Boundary terms in a cluster bound for the Kondo lattice model on the triangular lattice at n = 1

Spin-½ electrons move on an infinite two-dimensional lattice. Each site i also has a localized spin ½, labelled i′. The bond vectors, in the lattice basis, are (1,0), (0,1), (1,1). Each site has six bonds.

  H = −Σ_bonds t T_ij + Σ_sites J_K S_i·S_i′,

with T_ij = Σ_σ (c†_iσ c_jσ + h.c.), n_i = n_i↑ + n_i↓ and S_i the spin at i. Here t = 1 and J_K = 2. There is n = 1 electron per site, and e is the ground-state energy per site.

Take the cluster 00 01 10 11, with sites numbered 1 to 4 in that order. Sites are named by position, so 10 is the site at (1,0). Which equalities between the means of equivalent operators raise its lower bound on e most, once the weights of H's own terms are optimized?

Bounds are rounded outwards (lower ones down, upper ones up). Gaps and percentages come from the printed numbers.

Averaging a ground state over the lattice's symmetries keeps its energy and gives equivalent terms equal means. So if a cluster operator h has the same total coefficient, for each type of term, as one cell of H − μ Σ n_i, then e − μ = ⟨h⟩, which is at least the lowest level λ of h over all sectors of particle number and Sᶻ. Each bound has its own best μ, and a cluster's means refer to a mixture of the lowest states of h with the right density. The cluster has the bonds 12 13 14 24 34. Equal weights give
  h = −0.6(T_12 + T_13 + T_14 + T_24 + T_34) + 0.5(S_1·S_1′ + S_2·S_2′ + S_3·S_3′ + S_4·S_4′) − μ[0.25(n_1 + n_2 + n_3 + n_4)],
and e ≥ −3.2446 at μ ≈ 1.06. The largest sector has 346 states. Some of the means that should agree are (uncertified)
  S_1·S_1′ −0.196, S_2·S_2′ −0.335;
  T_12 0.853, T_14 1.113;
  n_1 0.768, n_2 1.232.
The optimized weights, at μ = 0.68, round to
  h = −2.21(T_12 + T_13 + T_24 + T_34)/4 − 0.79 T_14 + 1.94(S_1·S_1′ + S_4·S_4′)/2 + 0.06(S_2·S_2′ + S_3·S_3′)/2 − 0.64(n_1 + n_4)/2 − 0.04(n_2 + n_3)/2.
With 0, 1, 2, … electrons the lowest levels are about 0.00, −2.22, −3.76, −3.799, −3.815, −3.815, −3.44, −2.47, −1.36. The proved minimum gives e ≥ −3.8154 + 0.68 = −3.1354. A separate certificate, not shown, has less rounded coefficients, and its own minimum over all particle numbers gives −3.1352.

Upper bounds come from trial states. Uncorrelated sites, filled at random so as to minimize just the on-site terms, have energy −1.5. A Fermi sea among frozen local spins (hardly any net spin) gives e ≤ −2.0325. Separate strips holding 11/15 of the bonds, in matrix-product states of bond dimension 120, give e ≤ −2.1519. A gap is the distance from a lower bound to −2.1519, relative to the energy −1.5 + 2.1519 = 0.6519 gained over the uncorrelated sites.

If operators F and G are equivalent in the lattice, a multiple of F − G may be added to h, and the best one forces ⟨F⟩ = ⟨G⟩. Below, operators are averaged over the permutations generated by (2 3) and (1 4). We write d_i = n_i↑ n_i↓, X_ij = Σ_σ (c†_iσ c_jσ + h.c.) n_i,−σ, Y_ij = Σ_σ (c†_iσ c_jσ + h.c.)(n_i,−σ − n_j,−σ)² and S_ij = ½ c†_i σ c_j + h.c. (σ being the Pauli matrices). For the five types of operator whose means disagree most, among simple ones on up to three orbitals, imposing just the most violated relation gives
  S_1′·S_14 − S_2′·S_12, with mean 0.216: e ≥ −2.9682;
  n_1 S_1′·S_2 − n_1 S_1′·S_4, with mean 0.135: e ≥ −3.1018;
  n_1 S_1′·S_4′ − n_1 S_1′·S_2′, with mean 0.104: e ≥ −3.1286;
  n_2 T_14 − n_1 T_24, with mean 0.097: e ≥ −3.1238;
  Y_12 − Y_14, with mean 0.087: e ≥ −3.1245.
Each step below makes such trials and keeps the best, reoptimizing all coefficients. An arrow is a translation, and ~ another symmetry.
step | F | G | their sites | ⟨F⟩, ⟨G⟩ before | both after | lower bound | its rise as a share of the starting gap
1 | S_1′·S_14 | S_2′·S_12 | 00 11 ~ 01 00 | 0.223, 0.007 | 0.131 | −2.9682 | 17%
2 | S_1′·S_2′ | S_1′·S_4′ | 00 01 ~ 00 11 | 0.009, −0.277 | 0.008 | −2.9571 | 1.1%
3 | n_1 S_1′·S_2 | n_1 S_1′·S_4 | 00 01 ~ 00 11 | −0.008, −0.053 | −0.039 | −2.9556 | 0.2%
4 | n_2 S_1′·S_2′ | n_1 S_1′·S_2′ | 01 00 ~ 00 01 | 0.014, −0.030 | 0.035 | −2.9536 | 0.2%
5 | d_2 T_14 | d_1 T_24 | 01 00 11 ~ 00 01 11 | 0.100, 0.034 | 0.051 | −2.9517 | 0.2%
6 | n_1 d_2 | n_2 d_1 | 00 01 ~ 01 00 | 0.156, 0.138 | 0.137 | −2.9508 | 0.1%
7 | X_21 | X_14 | 01 00 ~ 00 11 | 0.431, 0.401 | 0.428 | −2.9496 | 0.1%
8 | S_2′·S_12 | S_1′·S_12 | 01 00 ~ 00 01 | 0.122, 0.101 | 0.113 | −2.9484 | 0.1%
9 | n_1 S_1′·S_2 | n_2 S_1·S_2′ | 00 01 ~ 01 00 | −0.033, −0.054 | −0.036 | −2.9481 | 0.03%

Optimizing the weights of H's terms imposes 3 relations and gives −3.1352. Whole families (on any orbitals, primed or not), with P_ij = c†_i↑ c†_i↓ c_j↓ c_j↑ + h.c. and R_kij = c†_k↑ c†_k↓ (c_i↓ c_j↑ + c_j↓ c_i↑) + h.c., add to that:
family | more relations | lower bound | share of that gap closed
+ S_k·S_ij | 4 | −2.9616 | 18%
+ n_k S_i·S_j | 10 | −3.0281 | 11%
+ d_k S_i·S_j | 10 | −3.0329 | 10%
+ X_ij | 2 | −3.0894 | 4.7%
+ S_i·S_j | 4 | −3.0995 | 3.6%
+ d_i d_j | 1 | −3.1162 | 1.9%
+ d_k T_ij | 1 | −3.1196 | 1.6%
+ n_k T_ij | 1 | −3.1238 | 1.2%
+ Y_ij | 1 | −3.1245 | 1.1%
+ P_ij | 1 | −3.1326 | 0.3%
+ n_i n_j | 1 | −3.1329 | 0.2%
+ n_i d_j | 2 | −3.1343 | 0.1%
+ d_i | 1 | −3.1345 | 0.1%
+ the families on up to two orbitals together | 13 | −3.0609 | 7.6%
+ the families on up to three orbitals together | 40 | −2.9345 | 20%
The first eight families' largest mismatches at the optimized weights are S_1′·S_14 0.223 against S_2′·S_12 0.007; n_1 S_1′·S_2 0.062 against n_1 S_1′·S_4 −0.073; d_1 S_2′·S_4′ −0.042 against d_2 S_1′·S_4′ −0.095; X_14 0.484 against X_21 0.413; S_1′·S_2 0.057 against S_1·S_4′ −0.014; d_1 d_2 0.013 against d_1 d_4 0.00001; d_2 T_14 0.141 against d_1 T_24 0.055; n_2 T_14 0.755 against n_1 T_24 0.658.
The family R_kij, with one relation, gains next to nothing alone and has no row. The last row took 2 s from a warm start, and the nine chosen relations reach 93% of its gain over their starting point.

The gap 0.7826 of the best bound splits among the terms of H by the difference of their uncertified means:
term | coefficient per site | mean in the bound | in the best trial state | part of the gap
S_i·S_i′ | 2 | −0.3005 | −0.5066 | −0.412
T_ij | −3 | 0.7779 | 0.3796 | 1.195

Result: −2.9345 ≤ e ≤ −2.1519, a gap of 120%. The lower bound comes from adding the families on up to three orbitals together, by a separate certificate that is not shown. The best mean-field energy found, −2.0325, is too high by 0.1194 to 0.9020.